Barta bounds for the odd (1,2) level of charges 1 and 1 in a plane at R = 8

An electron in ℝ² has H = −½Δ − 1/r_A − 1/r_B in atomic units, with A and B fixed 8 apart. With ξ = (r_A+r_B)/8 and η = (r_B−r_A)/8, the odd (1,2) state is y f(ξ)g(η), y being the coordinate across the axis, where f has one node and g has 2 nodes. We enclose its energy E without any integral.

Bounds are rounded outwards (lower ones down, upper ones up). Gaps come from the printed bounds.

For E = −(1/32)p², 2r_Ar_B(H−E) acts on fg as the sum of
X = −(ξ²−1)∂² − 3ξ∂ + p²(ξ²−1) − 16ξ and Y = −(1−η²)∂² + 3η∂ + p²(1−η²).
X's second eigenvalue α and Y's third β grow with p and cancel at this level, so α + β ≥ 0 at some p proves E ≥ −(1/32)p². Barta's inequality, applied between the nodes, keeps them within the ranges of Xf/f and Yg/g for trial functions with the right numbers of nodes. These ratios have poles unless Xf and Yg vanish at the nodes.

From below, take p = 1.904, t = (ξ−1)/(ξ+1) in [0,1), and f = (ξ+1)^(2.702) e^(−1.904ξ)h(t). Then Xf/f has the term (3.808×4.202 − 16)ξ ≥ 0.001216, and the rest is −14.3422 − 8.6518t − [t(1−t)²h″ + (1.5 − 4.212t − 4.904t²)h′]/h. Put h = (t−0.2878)exp(∫v dt) with v ≈ 0.4056, which makes Xf vanish at 0.2878. That makes the rest
−9.7386 − 0.8153t + 1.5067t² − 0.1645t³,
whose turning and end values are −9.7386 at t = 0, −9.8524 at 0.28 and −9.2117 at 1. Adding the ξ term's 0.001216, α ≥ −9.852.
Put g = (η+0.546)(η−0.546)exp(∫v dη) with v = ℓ + (η+0.546)(η−0.546)(−0.021η), where ℓ ≈ 0.4599η has the least degree that makes Yg vanish at −0.546 and 0.546. Then Yg/g = 3.6252 − 3.6252η² − (1−η²)(0.4662 + 0.1543η² − 0.0196η⁴ + 0.0004η⁶) + 3η(0.4662η − 0.021η³) − (−6.7088 − 1.9236η² + 0.084η⁴), the last bracket coming from differentiating the factor (η+0.546)(η−0.546). That is
9.8678 + 0.0088η² + 0.0269η⁴ − 0.0200η⁶ + 0.0004η⁸,
which runs from 9.8678 at η = 0 to 9.8839 at ±1. So β ≥ 9.867, α + β ≥ 0.015, and E ≥ −(1/32)(1.904)² ≥ −0.11329. Here and below, coefficients are shown rounded, but each step and value uses the exact ones.

From above, take p = 1.885, and f = (ξ+1)^(2.744) e^(−1.885ξ)h(t). Then Xf/f has the term (3.77×4.244 − 16)ξ ≤ −0.00012, and the rest is −14.4609 − 8.9015t − [t(1−t)²h″ + (1.5 − 4.052t − 4.988t²)h′]/h. Put h = (t−0.2922)exp(∫v dt) with v ≈ 0.3753, which makes Xf vanish at 0.2922. That makes the rest
−9.8903 − 1.2519t + 1.4030t² − 0.1408t³,
whose turning and end values are −9.8903 at t = 0, −10.1836 at 0.48 and −9.8800 at 1. Adding the ξ term's −0.00012, α ≤ −9.880.
Put g = (η+0.545)(η−0.545)exp(∫v dη) with v = ℓ + (η+0.545)(η−0.545)(−0.02η), where ℓ ≈ 0.4504η has the least degree that makes Yg vanish at −0.545 and 0.545. Then Yg/g = 3.5532 − 3.5532η² − (1−η²)(0.4564 + 0.1483η² − 0.0183η⁴ + 0.0004η⁶) + 3η(0.4564η − 0.02η³) − (−6.7334 − 1.8817η² + 0.08η⁴)
= 9.8303 + 0.0057η² + 0.0265η⁴ − 0.0187η⁶ + 0.0004η⁸,
which runs from 9.8303 at η = 0 to 9.8443 at ±1. So β ≤ 9.845, α + β ≤ −0.035, and E ≤ −(1/32)(1.885)² ≤ −0.1110.

At p = 1.904, α's floor −9.852 becomes −11.18 with the node 0.2878 at 0.2778 and −10.28 with the node 0.2878 at 0.2978. At p = 1.904, β's floor 9.867 becomes 7.78 with the node ±0.546 at ±0.496, 8.32 with the node ±0.546 at ±0.596 and 9.844 without the coefficient −0.021. Without (ξ+1)^(2.702), Xf/f would fall like −10.288ξ and give no bound.

Tuning p, the nodes and the polynomials in the two exponents, of the listed degrees in t and η, gives these bounds on E. It starts from a fit to the finite-difference results below. The slack is how far the floors lie under α and β at the true p.
degrees | lower | upper | gap/(−E) | slack under α, β | time
1, 2 | −0.1134 | −0.1112 | 2.0% | 0.06, 0.03 | 50 ms
1, 4 | −0.1132 | −0.1114 | 1.6% | 0.06, 0.0008 | 60 ms
2, 6 | −0.11278 | −0.11267 | 0.098% | 0.01, 9×10⁻⁶ | 70 ms
2, 8 | −0.11278 | −0.11267 | 0.098% | 0.01, <10⁻⁶ | 80 ms
3, 10 | −0.1127031 | −0.1126958 | 0.0065% | 0.0001, <10⁻⁶ | 80 ms
4, 14 | −0.11270222 | −0.11270192 | 0.00027% | 3×10⁻⁵, <10⁻⁶ | 0.1 s

Finite differences, uncertified, give E ≈ −0.112702 and α = −β ≈ −9.866, with f vanishing at t ≈ 0.289 and g vanishing at η ≈ ±0.546.